Testing the harmonic approximation for a particle on the 4-sphere

(a) A particle on the unit 4-sphere has H = −∇² + V with V = 2 cos θ (ħ²/2m = 1), where θ is the angle from a pole. E₀ is its lowest energy. Let C be the estimate of E₀ from the harmonic approximation at the minimum of V. Prove or refute the claim E₀ ≥ C.
(b) As in (a), with V = 10 cos θ.
(c) As in (a), with V = 16 cos θ.

Bounds are rounded outwards (lower ones down, upper ones up), and in the proof C is rounded towards E₀. Gaps and percentages come from the rounded numbers as printed.

(a) The ground state has no node, so work among functions of θ alone. Here ∇²ψ = ψ″ + 3ψ′ cot θ, with weight sin³θ. With c = cos θ ∈ [−1, 1], V = 2c.

V is least at θ = π, where V ≈ −2 + (π − θ)², a 4-dimensional oscillator. So C = −2 + 4 = 2.

Take ψ = 1 − c/2, so that ψ′ = (1/2) sin θ. Averaging over the normalized measure, ⟨cⁿ⁺²⟩/⟨cⁿ⟩ = (n + 1)/(n + 5) and odd moments vanish, so ⟨c²⟩ = 1/5. Then
  norm = ⟨c²/4 − c + 1⟩ = 1/20 + 1 = 21/20
  kinetic = ⟨−c²/4 + 1/4⟩ = −1/20 + 1/4 = 1/5
  potential = ⟨c³/2 − 2c² + 2c⟩ = −2/5
and E₀ ≤ (1/5 − 2/5)/(21/20) = −4/21 < −0.1904. That is less than C, so the claim is false.

A valid lower bound. For real W(θ), integrating ‖ψ′ + Wψ‖² by parts gives H = A†A + U, with A = d/dθ + W and U = V + div W − W², where div W = W′ + 3W cot θ. As A†A ≥ 0, E₀ ≥ inf U, and a number lies under U if the difference can be written with no negative term. With W = (bc + a) sin θ, U = b²c⁴ + 2abc³ + (a² − b² + 5b)c² + (−2ab + 4a + 2)c − a² − b, and inf U is largest near a = −0.490 and b = −0.0402. For W = (−c/25 − 49/100) sin θ,
  div W = −c²/5 − 49c/25 + 1/25 and W² = −c⁴/625 − 49c³/1250 − 477c²/2000 + 49c/1250 + 2401/10000
  U = c⁴/625 + 49c³/1250 + 77c²/2000 + c/1250 − 2001/10000
  U + 401/2000 = (1/2500)(c + 1)² + c²(c + 1)(c/625 + 47/1250) + c²/2000 ≥ 0
so E₀ ≥ −401/2000 = −0.2005.

So −0.2005 ≤ E₀ ≤ −0.1904, a gap of 0.56% of the zero-point energy (1.81). Numerically (uncertified) E₀ ≈ −0.19490. On the same scale the lower bound misses it by 0.31%, and the upper by 0.25%. C = 2 lies above the numerical E₀ by 121% of that scale.

(b) With c = cos θ ∈ [−1, 1], V = 10c.

V is least at θ = π, where V ≈ −10 + 5(π − θ)², a 4-dimensional oscillator. So C = −10 + 4√5 > −1.06.

Take ψ = 1 − c, so that ψ′ = sin θ. Averaging over the normalized measure, ⟨cⁿ⁺²⟩/⟨cⁿ⟩ = (n + 1)/(n + 5) and odd moments vanish, so ⟨c²⟩ = 1/5. Then
  norm = ⟨c² − 2c + 1⟩ = 1/5 + 1 = 6/5
  kinetic = ⟨−c² + 1⟩ = −1/5 + 1 = 4/5
  potential = ⟨10c³ − 20c² + 10c⟩ = −4
and E₀ ≤ (4/5 − 4)/(6/5) = −8/3 < −2.66. That is less than C, so the claim is false.

A valid lower bound. With W = a sin θ, U = a²c² + (4a + 10)c − a², and inf U is largest near a = −1.69. For W = −(5/3) sin θ,
  div W = −20c/3 and W² = 25/9 − 25c²/9
  U = 25c²/9 + 10c/3 − 25/9
  U + 34/9 = 25c²/9 + 10c/3 + 1 = (25/9)(c + 3/5)² ≥ 0
so E₀ ≥ −34/9 > −3.78.

So −3.78 ≤ E₀ ≤ −2.66, a gap of 17% of the zero-point energy (6.48). Numerically (uncertified) E₀ ≈ −3.523. On the same scale the lower bound misses it by 4.0%, and the upper by 13%. C ≈ −1.056 lies above the numerical E₀ by 38% of that scale.

(c) With c = cos θ ∈ [−1, 1], V = 16c.

V is least at θ = π, where V ≈ −16 + 8(π − θ)², a 4-dimensional oscillator. So C = −16 + 4√8 = 8√2 − 16 > −4.69.

Take ψ = 1 − 2c, so that ψ′ = 2 sin θ. Averaging over the normalized measure, ⟨cⁿ⁺²⟩/⟨cⁿ⟩ = (n + 1)/(n + 5) and odd moments vanish, so ⟨c²⟩ = 1/5. Then
  norm = ⟨4c² − 4c + 1⟩ = 4/5 + 1 = 9/5
  kinetic = ⟨−4c² + 4⟩ = −4/5 + 4 = 16/5
  potential = ⟨64c³ − 64c² + 16c⟩ = −64/5
and E₀ ≤ (16/5 − 64/5)/(9/5) = −16/3 < −5.33. That is less than C, so the claim is false.

A valid lower bound. With W = (bc + a) sin θ, U = b²c⁴ + 2abc³ + (a² − b² + 5b)c² + (−2ab + 4a + 16)c − a² − b, and inf U is largest near a = −2.67 and b = −0.477. For W = (−7c/15 − 8/3) sin θ,
  div W = −7c²/3 − 32c/3 + 7/15 and W² = −49c⁴/225 − 112c³/45 − 517c²/75 + 112c/45 + 64/9
  U = 49c⁴/225 + 112c³/45 + 114c²/25 + 128c/45 − 299/45
  U + 217/30 = (c + 1/2)²[(c + 1)(49c/225 + 154/75) + 787/5940] + (361/7425)(c + 71/76)² ≥ 0
so E₀ ≥ −217/30 > −7.24.

So −7.24 ≤ E₀ ≤ −5.33, a gap of 22% of the zero-point energy (8.83). Numerically (uncertified) E₀ ≈ −7.166. On the same scale the lower bound misses it by 0.84%, and the upper by 21%. C ≈ −4.686 lies above the numerical E₀ by 28% of that scale.